A one-dimensional mixture of three Bose gases with contact repulsion

Spinless particles fill an infinite line, with ħ = 1, total density 1 and pair potentials λc δ(x − x′). We bound the ground-state energy per particle, E, at λ = 0.05, 0.2, 0.5 and 5.

Species | Density | Mass | c with A | c with B | c with C
A (boson) | 0.4 | 1 | 4 | 3 | 0
B (boson) | 0.5 | 1 | 3 | 3 | 2
C (boson) | 0.1 | 1 | 0 | 2 | 3

Bounds on E and e(γ) are rounded outwards (lower ones down, upper ones up). Gaps come from the printed numbers.

A Lieb–Liniger gas of density n, inverse mass μ and coupling g has the energy density μn³e(γ)/2, with γ = g/(μn). Here e rises from γ at weak coupling to π²/3, and is enclosed from its integral equation, at the unrounded γ. The lowest state of any symmetry is bosonic, so this is a lower bound for any set of species that share μ and g. Split H into such pieces, where the μ's of those that hold a species add to at most its 1/mass, and the g's of those that hold a pair to at most its λc. The pieces' energies add to a lower bound.

λ | Piece | n | μ | g | γ | e(γ) ≥ | Energy
0.05 | AB | 0.9 | 0.89 | 0.15 | 0.187 | 0.1551 | 0.05032
0.05 | A | 0.4 | 0.11 | 0.05 | 1.14 | 0.7041 | 0.00248
0.05 | C | 0.1 | 1 | 0.15 | 1.50 | 0.8622 | 0.00043
So E ≥ 0.0532. Unused coupling: BC 0.1.
0.2 | AB | 0.9 | 0.92 | 0.6 | 0.725 | 0.49636 | 0.16645
0.2 | A | 0.4 | 0.08 | 0.2 | 6.25 | 1.9516 | 0.00500
0.2 | C | 0.1 | 1 | 0.6 | 6.00 | 1.9185 | 0.00096
So E ≥ 0.1724. Unused coupling: BC 0.4.
0.5 | AB | 0.9 | 1 | 1.5 | 1.67 | 0.9283 | 0.33837
0.5 | C | 0.1 | 1 | 1.5 | 15.0 | 2.571 | 0.00129
So E ≥ 0.3396. Unused coupling: AA 0.5, BC 1.
5 | AB | 0.9 | 1 | 15 | 16.7 | 2.6308 | 0.95893
5 | C | 0.1 | 1 | 15 | 150 | 3.2038 | 0.00160
So E ≥ 0.9605. Unused coupling: AA 5, BC 10.

From above, a group of species shares one Lieb–Liniger wavefunction, with μ averaged over its particles and g over its pairs. Groups that overlap are independent, and add the mean field λc n n′ for each two of their species. Separate domains divide the line; n is then the density inside one, and its energy is weighted by its share.

λ | Group | Domain (share) | n | μ | g | γ | e(γ) ≤ | Energy
0.05 | A | 1 (0.48) | 5/6 | 1 | 0.2 | 0.240 | 0.1939 | 0.02693
0.05 | C | 1 (0.48) | 5/24 | 1 | 0.15 | 0.720 | 0.4939 | 0.00107
0.05 | B | 2 (0.52) | 25/26 | 1 | 0.15 | 0.156 | 0.1315 | 0.03039
So E ≤ 0.0584.
0.2 | A | 1 (0.48) | 5/6 | 1 | 0.8 | 0.960 | 0.6195 | 0.08604
0.2 | C | 1 (0.48) | 5/24 | 1 | 0.6 | 2.88 | 1.321 | 0.00287
0.2 | B | 2 (0.52) | 25/26 | 1 | 0.6 | 0.624 | 0.4398 | 0.10165
So E ≤ 0.1906.
0.5 | A | 1 (0.47) | 40/47 | 1 | 2 | 2.35 | 1.166 | 0.16891
0.5 | C | 1 (0.47) | 10/47 | 1 | 1.5 | 7.05 | 2.049 | 0.00464
0.5 | B | 2 (0.53) | 50/53 | 1 | 1.5 | 1.59 | 0.8985 | 0.19992
So E ≤ 0.3735.
5 | A | 1 (0.45) | 8/9 | 1 | 20 | 22.5 | 2.7787 | 0.43910
5 | C | 1 (0.45) | 2/9 | 1 | 15 | 67.5 | 3.1035 | 0.00766
5 | B | 2 (0.55) | 10/11 | 1 | 15 | 16.5 | 2.6255 | 0.54246
So E ≤ 0.9893.

Method | λ = 0.05 | λ = 0.2 | λ = 0.5 | λ = 5
E ≥, pieces of one species (0.02 s per λ) | 0.0268 | 0.0804 | 0.1423 | 0.2797
E ≥, pieces of up to two species (0.05 s) | 0.0532 | 0.1724 | 0.3396 | 0.9605
E ≥, pieces of up to three species (0.04 s) | 0.0532 | 0.1724 | 0.3396 | 0.9605
E ≤, all independent | 0.0619 | 0.2205 | 0.4924 | 3.7798
E ≤, one group | 0.0600 | 0.2024 | 0.4126 | 1.2679
E ≤, all apart | 0.0707 | 0.2342 | 0.4671 | 1.3159
E ≤, best grouping | 0.0584 | 0.1906 | 0.3735 | 0.9893
best gap/upper bound | 8.9% | 9.5% | 9.1% | 2.9%